Beyond T2 with three-electron density matrices: 1,4-azaborine (C₄H₆BN) with N–H4 at 1.5 Å, (8e, 8o)

The model geometry is planar C2v, with these bond lengths in Å: B–C1, B–C4 1.52; C1–C2, C3–C4 1.35; C2–N, C3–N 1.36; B–H1 1.17; C1–H2, C4–H6 1.08; C2–H3, C3–H5 1.08; N–H4 1.01. Angles: C4–B–C1 113°, C2–C1–B 120°, H2–C1–B 124°, H3–C2–C1 124°. From there N–H4 is set to 1.5 Å, the pieces moving rigidly. H is the Coulomb Hamiltonian of 8 electrons in the 8 natural orbitals of a ¹A₁ CASSCF/6-31G solution, with 17 inner orbitals (9 a₁, 1 a₂, 1 b₁, 6 b₂) kept full. This finite model is defined by its integrals in double precision, and its lower bounds say nothing about the continuum.

Orbitals (C2v labels; main atomic weights):
1 (a₁): σ(C–N); N 2s 52%, C2/C3 2p 35%
2 (b₂): σ(C–N); N 2p 56%, C2/C3 2p 34%
3 (b₁): π(C–N); N 2p 76%, C2/C3 2p 13%
4 (a₁): σ(N–H4); N 2p 49%, H4 1s 40%
5 (a₁): σ*(N–H4); H4 1s 58%, N 2p 30%
6 (b₁): π*(C–N); C2/C3 2p 41%, N 2p 18%, non-valence 29%
7 (b₂): σ*(C–N); N 2p 36%, C2/C3 2p 35%
8 (a₁): σ*(C–N); C2/C3 2p 37%, N 2s 26%, C2/C3 2s 18%

The determinant Φ with occupations |22220000⟩ lies at −233.9072 hartree. E is H's lowest singlet eigenvalue, in millihartree (mEh) from there, and −E will be called the correlation energy. How much of the gap that the two-electron conditions leave do the four three-electron conditions close, and which of them matter?

Energy bounds are rounded outwards (lower ones down, upper ones up). The gaps and percentages that follow come from the printed numbers, except the last sentence's shares, which are rounded to add up to 100%.

⟨H⟩ is linear in the one- and two-electron density matrices (the moments), so its minimum under conditions that every state obeys is a lower bound, here certified in interval arithmetic. The minimizing moments are called the optimum. With annihilators a, occupations n = a†a and their total N, ⟨B†B⟩ ≥ 0 for any linear combination B of monomials aa (D), a†a† (Q) or a†a (G). For aaa (T1) or a†aa (T2), the three-electron terms cancel in ⟨B†B + BB†⟩ ≥ 0. The moments are spin-invariant, and obey the sum rules ⟨X(N − 8)⟩ = ⟨XS_z⟩ = 0 for X = 1 or a†a.

Full CI (492 ¹A₁ functions) gives a state Ψ with the leading weights |22220000⟩ 0.930, |22202000⟩ 0.029, |22020200⟩ 0.0065, |22111100⟩ 0.0059, |21120110⟩ 0.0057, |12120101⟩ 0.0043. Ψ proves E ≤ −132.4446 and is numerically exact, so a lower bound's gap to that is its own slack. With two-electron moments alone:
conditions | E ≥ | gap | gap over −E | seconds
DQG | −148.16 | 15.7154 | 12% | 0.2
DQG+T1 | −137.40 | 4.9554 | 3.7% | 0.4
DQG+T1+T2 | −132.971 | 0.5264 | 0.40% | 2.4

T1 and T2 each ask only that a sum of two squares be positive. With three-electron moments as further unknowns, each square can be held positive alone: ⟨B†B⟩ ≥ 0 for B of type aaa (D3) and a†a†a† (Q3), which add up to T1, and a†aa (E3) and a†a†a (F3), which add up to T2. The sum rules, now also with X = a†a†aa, tie the 56 electron triples to the 28 pairs. The unknowns grow from 352 to 4,488, and the new conditions are matrices of these sizes, by spatial symmetry.
operators | a₁ | a₂ | b₁ | b₂
D3, Q3, spin 1/2 | 52 | 32 | 42 | 42
D3, Q3, spin 3/2 | 12 | 16 | 14 | 14
E3, F3, spin 1/2 | 160 | 96 | 128 | 128
E3, F3, spin 3/2 | 64 | 48 | 56 | 56

Each line below adds some of them to DQG+T1+T2. An eigenvalue is the least value of a condition's mean square over B with coefficients of norm 1, and the last column has those below −10⁻⁵ of the conditions left out, at the optimum found. That optimum is uncertified. Its three-electron moments do not enter ⟨H⟩ and need not be unique, so one violated inequality can sometimes be mended at no cost, even where the whole condition cannot.
added | E ≥ | gap over −E | share of the DQG+T1+T2 gap closed | seconds | eigenvalues
D3 and Q3 | −132.971 | 0.40% | 0% | 93 | E3 −0.0025, F3 −0.0026
E3 | −132.6029 | 0.12% | 70% | 107 | Q3 −0.00040, F3 −0.00055
F3 | −132.6067 | 0.12% | 69% | 107 | D3 −0.00058, E3 −0.00078
E3 and F3 | −132.4920 | 0.036% | 91% | 105 | –
all four | −132.4910 | 0.035% | 91% | 120 | –

With D3 and Q3, the optimum violates F3, for example on orbitals 1 [σ(C–N)], 3 [π(C–N)], 4 [σ(N–H4)], 5 [σ*(N–H4)], 6 [π*(C–N)] and 8 [σ*(C–N)]. Take B₁ = a†₅↑a†₈↑a₁↓, B₂ = a†₅↑a†₆↑a₃↓, B₃ = a†₃↑a†₅↑a₆↓ and B₄ = a†₄↑a†₅↑a₅↓.
rounded mean of | Ψ | optimum
B₁†B₁ = n₁↓(1−n₅↑)(1−n₈↑) = n₁↓ − n₁↓n₅↑ − n₁↓n₈↑ + n₁↓n₅↑n₈↑ | 0.950755 | 0.950254
B₂†B₂ = n₃↓(1−n₅↑)(1−n₆↑) | 0.942577 | 0.941837
B₃†B₃ = (1−n₃↑)(1−n₅↑)n₆↓ | 0.007413 | 0.007912
B₄†B₄ = (1−n₄↑)(1−n₅↑)n₅↓ | 0.000744 | 0.000937
B₁†B₂ = −(1−n₅↑)a†₁↓a†₆↑a₈↑a₃↓ | −0.002755 | −0.003056
B₁†B₃ = (1−n₅↑)a†₁↓a†₃↑a₈↑a₆↓ | 0.018820 | 0.019003
B₁†B₄ = (1−n₅↑)a†₁↓a†₄↑a₈↑a₅↓ | 0.007753 | 0.007842
B₂†B₃ = (1−n₅↑)a†₃↑a†₃↓a₆↓a₆↑ | −0.079918 | −0.082025
B₂†B₄ = (1−n₅↑)a†₃↓a†₄↑a₆↑a₅↓ | −0.021243 | −0.021567
B₃†B₄ = −(1−n₅↑)a†₄↑a†₆↓a₅↓a₃↑ | 0.002117 | 0.002472
For B = B₁ − 4B₂ − 60B₃ + 61B₄, the last column gives ⟨B†B⟩ = 0.950254 + 16×0.941837 + 3600×0.007912 + 3721×0.000937 + 8×0.003056 − 120×0.019003 + 122×0.007842 − 480×0.082025 + 488×0.021567 − 7320×0.002472 = −0.252109, against 0.706221 in Ψ. T2 lets this pass, because the optimum's ⟨BB†⟩ is about 92, which makes up for it. Imposing this 4×4 block alone gains next to nothing.

With E3, the optimum violates F3, for example on orbitals 1, 2 [σ(C–N)] and 7 [σ*(C–N)]. Take B₁ = a†₁↑a†₇↑a₇↓ and B₂ = a†₁↑a†₂↑a₂↓.
rounded mean of | Ψ | optimum
B₁†B₁ = (1−n₁↑)(1−n₇↑)n₇↓ = n₇↓ − n₁↑n₇↓ − n₇↑n₇↓ + n₁↑n₇↑n₇↓ | 0.00150 | 0.00151
B₂†B₂ = (1−n₁↑)(1−n₂↑)n₂↓ | 0.00025 | 0.00019
B₁†B₂ = (1−n₁↑)a†₂↑a†₇↓a₇↑a₂↓ | −0.00058 | −0.00058
In the last column the cross term's size exceeds the Cauchy–Schwarz limit √(0.00151×0.00019) = 0.00054. For B = B₁ + 3B₂, ⟨B†B⟩ = 0.00151 + 9×0.00019 − 6×0.00058 = −0.00026, against 0.00027 in Ψ. T2 lets this pass, because the optimum's ⟨BB†⟩ is about 0.023, which makes up for it. Imposing this 2×2 block alone gains next to nothing.

With F3, the optimum violates E3, for example on orbitals 2 [σ(C–N)] and 7, 8 [σ*(C–N)]. Take B₁ = a†₂↓a₈↑a₂↑ and B₂ = a†₇↓a₈↑a₇↑.
rounded mean of | Ψ | optimum
B₁†B₁ = n₂↑(1−n₂↓)n₈↑ = n₂↑n₈↑ − n₂↑n₂↓n₈↑ | 0.00146 | 0.00146
B₂†B₂ = n₇↑(1−n₇↓)n₈↑ | 0.00025 | 0.00013
B₁†B₂ = n₈↑a†₂↑a†₇↓a₇↑a₂↓ | −0.00057 | −0.00057
In the last column the cross term's size exceeds the Cauchy–Schwarz limit √(0.00146×0.00013) = 0.00044. For B = B₁ + 2B₂, ⟨B†B⟩ = 0.00146 + 4×0.00013 − 4×0.00057 = −0.00030, against 0.00018 in Ψ. T2 lets this pass, because the optimum's ⟨BB†⟩ is about 0.0084, which makes up for it. Imposing this 2×2 block alone gives E ≥ −132.6065, closing 0.1% of the gap of that rung.

The optima can be compared with Ψ. In this selection, n with no arrow counts both spins, and S is an orbital's spin.
rounded mean of | Ψ | all four | DQG+T1+T2 | DQG
n₁ | 1.984 | 1.984 | 1.984 | 1.978
n₂ | 1.978 | 1.978 | 1.978 | 1.975
n₃ | 1.966 | 1.966 | 1.965 | 1.960
n₄ | 1.927 | 1.927 | 1.927 | 1.921
n₅ | 0.073 | 0.074 | 0.074 | 0.081
n₆ | 0.033 | 0.033 | 0.033 | 0.038
n₇ | 0.020 | 0.020 | 0.021 | 0.025
n₈ | 0.018 | 0.018 | 0.018 | 0.022
a†₅↑a†₅↓a₄↓a₄↑ | −0.171 | −0.171 | −0.171 | −0.183
a†₆↑a†₆↓a₃↓a₃↑ | −0.084 | −0.084 | −0.084 | −0.091
a†₇↑a†₇↓a₂↓a₂↑ | −0.055 | −0.055 | −0.055 | −0.058
S₃·S₆ | −0.010 | −0.010 | −0.010 | −0.009
S₂·S₇ | −0.007 | −0.007 | −0.007 | −0.007

So −132.4910 ≤ E ≤ −132.4446. The three-electron conditions divide the gap by about 0.5264/0.0464 = 11, for 50 times the run time. What is left is the sum of the certificate's squares in Ψ. In the one found, before rounding, F3 holds 52%, E3 holds 44% and the others 4%.